Bazley's bounds for two anyons with statistics parameter 1/2 in a trap, with softened dipolar repulsion

Two anyons in a plane gain the phase exp(iπα), α = 1/2, on exchange, and their wavefunction vanishes at contact. They have H = ½(p₁² + p₂² + r₁² + r₂²) + V in oscillator units, with V = 3/(1 + r³) at distance r. E is the lowest level with relative angular momentum α and an unexcited centre of mass.

Bounds are rounded outwards (lower ones down, upper ones up). Gaps and other percentages come from the printed numbers.

Write the state as f(r) times the free r^(1/2) exp(−r²/4). On f, H = 5/2 + K + V, and means ⟨…⟩ have the weight r² exp(−r²/2). Here Krᵏ = k rᵏ − k(k + 1) rᵏ⁻², so Kr² = −6 + 2r² and Kr⁴ = −20r² + 4r⁴. ⟨Krᵏ⟩ = 0 and ⟨r⟩ = μ = 2√(2/π) ≈ 1.595769 give ⟨r²⟩ = 3, ⟨r³⟩ = 4μ, ⟨r⁴⟩ = 15, ⟨r⁵⟩ = 24μ, ⟨r⁶⟩ = 105, ⟨r⁷⟩ = 192μ, ⟨r⁸⟩ = 945, ⟨r⁹⟩ = 1920μ and ⟨r¹¹⟩ = 23040μ.

K has eigenfunctions f₀ = 1, f₁ = 1 − (1/3)r² and f₂ = 1 − (2/3)r² + (1/15)r⁴, at 0, 2 and 4, and ⟨f₁²⟩ = ⟨1 − (2/3)r² + (1/9)r⁴⟩ = 1 − 2 + 5/3 = 2/3 and ⟨f₂²⟩ = ⟨1 − (4/3)r² + (26/45)r⁴ − (4/45)r⁶ + (1/225)r⁸⟩ = 1 − 4 + 26/3 − 28/3 + 21/5 = 8/15. If P projects on the first n, Schwarz's inequality gives Bazley's V ≥ P(PV⁻¹P)⁻¹P. K plus this smaller operator is an n × n matrix with all other levels untouched, so its levels are lower bounds. V⁻¹ = (1 + r³)/3 needs
⟨f₀|1 + r³|f₀⟩ = ⟨1 + r³⟩ = 1 + 4μ
⟨f₀|1 + r³|f₁⟩ = ⟨1 − (1/3)r² + r³ − (1/3)r⁵⟩ = 1 − 1 + 4μ − 8μ = −4μ
⟨f₁|1 + r³|f₁⟩ = ⟨1 − (2/3)r² + r³ + (1/9)r⁴ − (2/3)r⁵ + (1/9)r⁷⟩ = 2/3 + (28/3)μ
⟨f₀|1 + r³|f₂⟩ = ⟨1 − (2/3)r² + r³ + (1/15)r⁴ − (2/3)r⁵ + (1/15)r⁷⟩ = (4/5)μ
⟨f₁|1 + r³|f₂⟩ = ⟨1 − r² + r³ + (13/45)r⁴ − r⁵ − (1/45)r⁶ + (13/45)r⁷ − (1/45)r⁹⟩ = −(36/5)μ
⟨f₂|1 + r³|f₂⟩ = ⟨1 − (4/3)r² + r³ + (26/45)r⁴ − (4/3)r⁵ − (4/45)r⁶ + (26/45)r⁷ + (1/225)r⁸ − (4/45)r⁹ + (1/225)r¹¹⟩ = 8/15 + (44/3)μ.
Normalized, V⁻¹ ≈ [[2.461, −2.606, 0.5827], [−2.606, 7.780, −6.423], [0.5827, −6.423, 14.96]], which is inverted before rounding.
n = 1 gives the level 3/(1 + 4μ) ≈ 0.406 < 2, so E − 5/2 ≥ 0.406.
For n = 2, inverting and adding K gives [[0.6296, 0.2109], [0.2109, 2.1992]], with lowest eigenvalue 1.4144 − √(0.7848² + 0.2109²) ≈ 0.602 < 4, so E − 5/2 ≥ 0.601.
For n = 3, inverting and adding K gives [[0.750, 0.352, 0.122], [0.352, 2.364, 0.143], [0.122, 0.143, 4.123]], with lowest eigenvalue 0.674 < 6, so E − 5/2 ≥ 0.674.

Rayleigh–Ritz in the same functions gives upper bounds. Here are the bounds on E − 5/2, with gaps relative to V's shift of this level, about 0.720.
n | lower | upper | gap
1 | 0.406 | 0.895 | 68%
2 | 0.601 | 0.735 | 19%
4 | 0.701 | 0.721 | 2.8%
8 | 0.71896 | 0.71956 | 0.083%
16 | 0.719457 | 0.719553 | 0.013%
32 | 0.7195431 | 0.7195499 | 0.00094%
The last step divides the gap by 0.013/0.00094 ≈ 14, and 98% of the rest is the lower bound's, measured from the middle of the final enclosure. Inner projections and Rayleigh–Ritz on 24 powers of r, odd ones included (0.30 s), give 0.7195497871 ≤ E − 5/2 ≤ 0.7195497899. Altogether 3.2195497871 ≤ E ≤ 3.2195497899.